16 particles with the Riesz repulsion 1/r⁶ in a periodic 3D cell

16 identical classical particles lie in a periodic cell of volume 16, which is a cube. They and their images interact by v(r) = 1/r⁶. Enclose e₀, the least value of the energy per particle e.

Bounds, including those on the frustration, are rounded outwards (lower ones down, upper ones up). Gaps come from the printed bounds.

The edges are 2.52, 2.52, 2.52, and the wave exp(2πik·x) with indices (n₁ n₂ n₃) has k² = q/6.35, where q = n₁² + n₂² + n₃². Take Ewald's split v = s + w with s = ∫ exp(−τr²) τ² dτ/Γ(3) over τ > π, and let a hat denote the Fourier transform. Then e = b + ½ Σ s(r) + ½ Σ m ŵ(k). The first sum is over a particle's partners and images, averaged over particles, and the second over k ≠ 0, with m = |Σ exp(2πik·x)|²/256. The constant is b = [ŵ(0) − w(0)]/2 = 2.583856. Both sums are nonnegative, so e₀ ≥ 2.58.

A Bravais lattice fits if its reciprocal basis has integer indices with determinant ±16. The best found are:
basis | q | first three r (partners) | ½ Σ s | ½ Σ m ŵ | e, at most
(2 0 2) (0 2 2) (0 2 −2) | 8, 8, 8 | 1.091 (8), 1.26 (6), 1.782 (12) | 0.75546 | 0.29140 | 3.63072
(1 −2 1) (0 2 2) (2 2 0) | 6, 8, 8 | 1.045 (4), 1.091 (4), 1.26 (2) | 0.897 | 0.336 | 3.817
(1 −1 −2) (2 −1 1) (2 2 0) | 6, 6, 8 | 0.932 (2), 1.045 (2), 1.091 (2) | 1.2482 | 0.3990 | 4.232
(1 0 2) (2 2 0) (2 −1 −2) | 5, 8, 9 | 0.945 (2), 1.008 (2), 1.102 (2) | 1.254 | 0.424 | 4.262
None of 304 numerical descents beats the first.

Following Delsarte and Yudin, move a function g(x) = Σ g_k cos(2πk·x)/16 from the first sum to the second. Both stay nonnegative if g lies below s summed over images and g_k ≥ −ŵ(k), and the bound rises by [g₀ − g(0)]/2. Linear programs find g, and Taylor bounds on boxes prove the inequality. Gaps are relative to the 1.05 between b and the upper bound. Unused waves have g_k = 0, so their ½ Σ m ŵ is dropped, which is listed for the best trial on the same scale. The relaxed (dual) optimum can give an unused wave an impossible m ≤ −0.002, and the first with k² < 5.5 is named.
q up to | waves | lower bound | gap | dropped | violated | seconds
2 | 18 | 2.761 | 83% | 28% | m(1 1 1) = −0.50 | 0.2
4 | 32 | 3.183 | 43% | 28% | m(2 1 0) = −0.13 | 0.3
6 | 80 | 3.329 | 29% | 28% | m(2 2 1) = −0.0089 | 0.3
14 | 250 | 3.6144 | 1.6% | 0.17% | m(4 1 0) = −0.039 | 0.4
22 | 460 | 3.63044 | 0.027% | under 0.1% | m(5 0 0) = −0.0028 | 0.95 (second of two passes)
30 | 738 | 3.63059 | 0.012% | under 0.1% | – | 1.9
So 3.63059 ≤ e₀ ≤ 3.63072. The smallest gaps also reflect the solver's tolerance, which tightens from row to row.

Some waves of the best certificate, with m averaged over those related by symmetry (uncertified; 0 means zero within the solvers' tolerance):
indices | number | q | k | ŵ | ŵ + g_k | m, relaxed | m, trial
(1 0 0) | 6 | 1 | 0.397 | 4.14 | 6.45 | 0 | 0
(1 1 0) | 12 | 2 | 0.561 | 1.99 | 3.09 | 0 | 0
(1 1 1) | 8 | 3 | 0.687 | 1.01 | 1.40 | 0 | 0
(2 0 0) | 6 | 4 | 0.794 | 0.533 | 0.623 | 0 | 0
(2 1 0) | 24 | 5 | 0.887 | 0.287 | 0.161 | 0 | 0
(2 1 1) | 24 | 6 | 0.972 | 0.156 | 0 | 0.0034 | 0
(2 2 0) | 12 | 8 | 1.122 | 0.0483 | 0 | 0.97 | 1
(2 2 1) | 24 | 9 | 1.191 | 0.0271 | 0 | 0.0046 | 0
(3 0 0) | 6 | 9 | 1.191 | 0.0271 | 0 | 0.0072 | 0
(3 1 0) | 24 | 10 | 1.255 | 0.0154 | 0 | 0.013 | 0
(3 1 1) | 24 | 11 | 1.316 | 0.00875 | 0.0095 | 0 | 0

The infinite fcc crystal has e = 3.61348. This cell provably frustrates it, by between 0.0171 and 0.0173 per particle.